Casimir bounds for Fe₆ as a sulfide-bridged prismane

All 6 sites are Fe³⁺ (s = 5/2). H = Σ J Sᵢ·Sⱼ over 12 bonds (model values, cm⁻¹):
J = 400 on 1–2, 1–6, 2–3, 3–4, 4–5, 5–6
J = 250 on 1–3, 1–5, 2–4, 2–6, 3–5, 4–6
Bound E₀, the lowest of its 46,656 energies, by splitting H into solvable pieces.

Bounds are rounded outwards (lower ones down, upper ones up). Gaps, the slack and its shares come from the printed numbers.

If H is a sum of pieces, E₀ is at least the sum of their lowest eigenvalues. S(A) sums the spins on the sites A, so S(A)² = Σ s(s+1) + 2Σ Sᵢ·Sⱼ. Two such spins of sizes a and b, coupled to c (written a ⊗ b → c), have S(A)·S(B) = [c(c+1) − a(a+1) − b(b+1)]/2. Images are under the 12 symmetries generated by (2 6)(3 5) and (1 2)(3 6)(4 5).

Minimizing each bond, E₀ ≥ −6×400×(5/2)×(5/2 + 1) − 6×250×(5/2)×(5/2 + 1) = −34125. That would need S₁·S(2,3,5,6) = −4×8.75 = −35, below its minimum −27.5.

A star is a site with some of its neighbours. A linear program shares the couplings among stars:
  125 S₁·S(2,3,5,6) ≥ −125×(5/2)×(10 + 1) = −3437.5 [6 images]
  75 S₁·S(2,6) ≥ −75×(5/2)×(5 + 1) = −1125; likewise S₂·S(1,3), S₃·S(2,4), S₄·S(3,5), S₅·S(4,6) and S₆·S(1,5)
Pairs in several pieces get their full J: 2×125 + 2×75 = 400 on 1–2; 2×125 = 250 on 1–3 (and pairs equivalent by symmetry). So E₀ ≥ −6×3437.5 − 6×1125 = −27375. No weights do better: ⟨Sᵢ·Sⱼ⟩ = −7.5 on 1–2, 1–6, 2–3, 3–4, 4–5, 5–6; −6.25 on 1–3, 1–5, 2–4, 2–6, 3–5, 4–6 obeys all such inequalities at this energy. But it makes S(1,2,3)² = 26.25 + 2×(−2×7.5 − 6.25) = −16.25, below its minimum 0.75.

Adding triangles:
  100 S(1,2,3)² ≥ 100×(1/2)×(3/2) = 75; likewise S(1,2,6)², S(1,5,6)², S(2,3,4)², S(3,4,5)² and S(4,5,6)²
  25 S(1,3,5)² ≥ 25×(1/2)×(3/2) = 18.75; likewise S(2,4,6)²
Pairs in several pieces get their full J: 2×200 = 400 on 1–2; 200 + 50 = 250 on 1–3 (and pairs equivalent by symmetry). Subtract the squares' s(s+1) terms, 1950×8.75 = 17062.5. So E₀ ≥ 6×75 + 2×18.75 − 17062.5 = −16575. Bicliques such as S(1,4)·S(2,3,5,6) gain nothing.

S(A)², S(B)² and S(A)·S(B) commute, so mixed pieces are solvable too, bonded or not:
  35 S₁·S(2,3,5,6) + 7.5 S(2,3,5,6)² is least at 5/2 ⊗ 5 → 5/2: 35×(−15) + 7.5×30 = −300 [6 images]
  75 S(1,2)·S(3,6) + 75 S(1,2)² − 15 S(3,6)² is least at 3 ⊗ 5 → 2: 75×(−18) + 75×12 − 15×30 = −900 [6 images]
Pairs in several pieces get their full J: 150 + 2×75 + 2×35 + 2×15 = 400 on 1–2; 2×75 + 2×35 + 2×15 = 250 on 1–3; 4×15 − 2×30 = 0 on 1–4 (and pairs equivalent by symmetry). Subtract the squares' s(s+1) terms, 900×8.75 = 7875. So E₀ ≥ −6×300 − 6×900 − 7875 = −15075.

Any state's mean energy bounds E₀ from above. A collinear state with 2, 5 down frustrates 1–3, 1–6, 3–4, 4–6 and gives −4×2500 − 4×1562.5 + 2×1562.5 + 2×2500 = −8125. In a coupled state Sᵢ acts as gᵢS(A) (projection theorem), with g = 1 at first. Joining A to B adds the energy K times the product S(A)·S(B), where K = Σ J gᵢgⱼ over the bonds between them:
  Align S(1,4) to 5: g = 1/2.
  Align S(2,5) to 5: g = 1/2.
  Align S(3,6) to 5: g = 1/2.
  S(1,4) with S(2,5), 5 ⊗ 5 → 5: product (30 − 30 − 30)/2 = −15, K = 2×400×(1/2)×(1/2) + 2×250×(1/2)×(1/2) = 325, energy −4875; g scales by 1/2 and 1/2.
  S(1,2,4,5) with S(3,6), 5 ⊗ 5 → 0: product (0 − 30 − 30)/2 = −30, K = 4×250×(1/4)×(1/2) + 4×400×(1/4)×(1/2) = 325, energy −9750.
So E₀ ≤ −4875 − 9750 = −14625, with S = 0.

method | certified E₀ | relative gap to −14710
12 bonds | ≥ −34125 | 132%
+ 66 stars | ≥ −27375 | 86%
+ 8 triangles | ≥ −16575 | 13%
+ 30 bicliques | ≥ −16575 | 13%
12 pieces as above | ≥ −15075 | 2.5%
SDP, ⟨O†O⟩ ≥ 0 for O linear in the spins (3 moments, <0.1 s) | ≥ −17063 | 16%
SDP, O quadratic (20 moments, <0.1 s) | ≥ −14762 | 0.35%
collinear | ≤ −8125 | 45%
coupled | ≤ −14625 | 0.58%
diagonalization (blocks ≤ 609, 0.5 s) | −14711 to −14710 | 0

Uncertified ⟨Sᵢ·Sⱼ⟩, averaged over images, in the ground state (coupled state in brackets): −3.93 (−3.75) on 1–2, −3.52 (−3.75) on 1–3. The last split's slack, −14710 + 15075 = 365, divides among its pieces by how far their means in that state (from unrounded correlations) exceed their minima:
piece | mean | minimum | share with images
75 S(1,2)·S(3,6) + 75 S(1,2)² − 15 S(3,6)² | −841.3 | −900 | 96%
35 S₁·S(2,3,5,6) + 7.5 S(2,3,5,6)² | −297.9 | −300 | 3%
Rounding makes the shares total 99%.

Diagonalization finds S = 0 for the ground state. It puts other total spins, led by 1, above −14387, so at least 323 cm⁻¹ higher.